Exactly solvable pieces for the spin-1/2 Heisenberg model on a 2/9-depleted simple cubic lattice, J = (1/4, 1, 1/2)

Spins 1/2 sit on an infinite simple cubic lattice with 2/9 of its sites removed. Its 3D cell has seven sites (A, B1 to B6), and B2(0,−1,0) is B2 shifted by (0,−1,0) cells. Each cell's 15 bonds form three symmetry classes:
class 1, J₁ = 1/4: A–B1, A–B2(0,−1,0), A–B3, A–B4(1,0,0), A–B5, A–B6(0,0,1) (making six-arm stars)
class 2, J₂ = 1: B1–B4, B1–B6(0,1,1), B2–B3, B2–B5(1,1,0), B3–B4(1,0,−1), B5–B6 (making hexagons)
class 3, J₃ = 1/2: B1–B2, B3–B6, B4–B5 (making dimers)
H = Σ J Sᵢ·Sⱼ counts each bond once, with ħ = 1. Bound the ground-state energy per site, e.

Decimal bounds are rounded outwards (lower ones down, upper ones up). Gaps and percentages come from the printed numbers.

Let cₖ be the mean of ⟨S·S⟩ over class k. The classes have 6/7, 6/7 and 3/7 bonds per site, so e = (3/14)c₁ + (6/7)c₂ + (3/14)c₃. An operator inequality on a small piece, averaged over its symmetry copies, constrains c₁, c₂ and c₃ in any state. Minimizing e under such constraints gives a lower bound. A piece's sites are numbered as listed, and a sum of spins shares its letter with its quantum number.

Single bonds allow −3/4 ≤ c₁, c₂, c₃ ≤ 1/4, so e ≥ −27/28, with the optimum c = (−3/4, −3/4, −3/4).

Stars.
(a) On the three-arm star {B1, A, B4, B6(0,1,1)}, K = S₂+S₃+S₄ and T = S₁+K give S₁·K = (1/2)T(T+1) − (1/2)K(K+1) − 3/8, with minimum −5/4 at (K, T) = (3/2, 1) (next −3/4 at (1/2, 0), then 1/4 at (1/2, 1)). Its bonds 1–2 (class 1) and 1–3, 1–4 (class 2) give c₁ + 2c₂ ≥ −5/4, which the last optimum's −9/4 violates.
(b) The three-arm star {B1, B2, B4, B6(0,1,1)} has the levels of (a). Its bonds 1–3, 1–4 (class 2) and 1–2 (class 3) give 2c₂ + c₃ ≥ −5/4, which the last optimum's −9/4 violates.
By (a) and (b), e = (3/14)(c₁ + 2c₂) + (3/14)(2c₂ + c₃) ≥ −15/56 − 15/56 = −15/28, now at c = (−1/4, −1/2, −1/4).

Complete multipartite pieces.
(c) On the square {A, B2, B1, B3} (opposite corners first), K = S₁+S₂, L = S₃+S₄ and T = K+L give K·L = (1/2)T(T+1) − (1/2)L(L+1) − (1/2)K(K+1), with minimum −2 at (K, L, T) = (1, 1, 0) (next −1 at (1, 1, 1)). Its bonds 1–3, 1–4 (class 1), 2–4 (class 2) and 2–3 (class 3) give 2c₁ + c₂ + c₃ ≥ −2, which the last optimum's −5/4 satisfies.
They gain nothing, as c = (−1/4, −1/2, −1/4) still satisfies the one inequality kept for these pieces.

Trial states give upper bounds.
Put B1, B3 and B5 down and A, B2, B4 and B6 up, reversing with each step along the first, second or third axis. Then 6 of 6, 6 of 6 and 3 of 3 bonds are antiparallel, so c = (−1/4, −1/4, −1/4) and e ≤ −9/28 < −0.3214.
On each antiparallel bond of class 2, with i up and j down, now apply exp(−2iθ SˣᵢSʸⱼ), and write s = sin θ, u = cos θ. These gates commute, and a partner of spin S shortens a site's mean spin by u^(2S). Summing 2S over a site's partners gives m = 0 (A) and 2 (B1, B2, B3, B4, B5, B6). With g = uᵐ⁻¹, a gated bond's ⟨S·S⟩ is multiplied by gᵢgⱼ + s(gᵢ + gⱼ), and any other's by u^(2S) for each partner that its ends don't share:
  c₁ = −(1/4)u²
  c₂ = −(1/4)u² − (1/2)su
  c₃ = −(1/4)u⁴
At s = 0.43, c ≈ (−0.2038, −0.3979, −0.1661) and e ≤ −0.4203.
Or isolate the bonds {B1, B4}, {B2, B3} and {B5, B6}, repeated in every cell, and leave the other spin unpolarized. Rotation-averaged ground states make all other bonds vanish. So e ≤ (−3 × 3/4)/7 = −9/28 < −0.3214.

Each row keeps the pieces above it, except in the last column. Gaps run from the exact fractions above to the −0.4203 of the gated state, relative to its magnitude.
pieces added | inequalities kept for these pieces (the strongest for each left side) | e ≥ | gap | e ≥ from these and single bonds
single bonds | 6 | −0.9643 | 129% | −0.9643
stars | 9 | −0.5358 | 27% | −0.5358
complete multipartite pieces | 1 | −0.5358 | 27% | −0.8572
The last column also rests on:
  for complete multipartite pieces, e = (3/4)c₂ + (3/28)c₃ + (3/28)(2c₁ + c₂ + c₃) ≥ −9/16 − 9/112 − 3/14 = −6/7
Of the inequalities kept in all rows together, seven aren't printed above, as no bound in the table needs them.

So −0.5358 ≤ e ≤ −0.4203. The gated state leaves slack 0.2504 in (a) and 0.2881 in (b). Multiplied by 3/14 and 3/14, that is 46.5% and 53.5% of the gap of 0.1155. With e ≤ −0.4203, the inequalities above force c₂ ≤ −0.167.

Varying J₁ alone also uses:
  2c₂ ≥ −1, from equal weights on the two-arm star {B1, B4, B6(0,1,1)}
  c₁ + 2c₂ + c₃ ≥ −3/2, from equal weights on the four-arm star {B1, A, B2, B4, B6(0,1,1)}
  6c₁ ≥ −2, from equal weights on the six-arm star {A, B1, B3, B5, B2(0,−1,0), B4(1,0,0), B6(0,0,1)}
The bound is then a broken line:
J₁ | optimal c | e ≥
0 to 1/2 | (−1/4, −1/2, −1/4) | −27/56 − (3/14)J₁
1/2 to 2 | (−1/3, −11/24, −1/4) | −25/56 − (2/7)J₁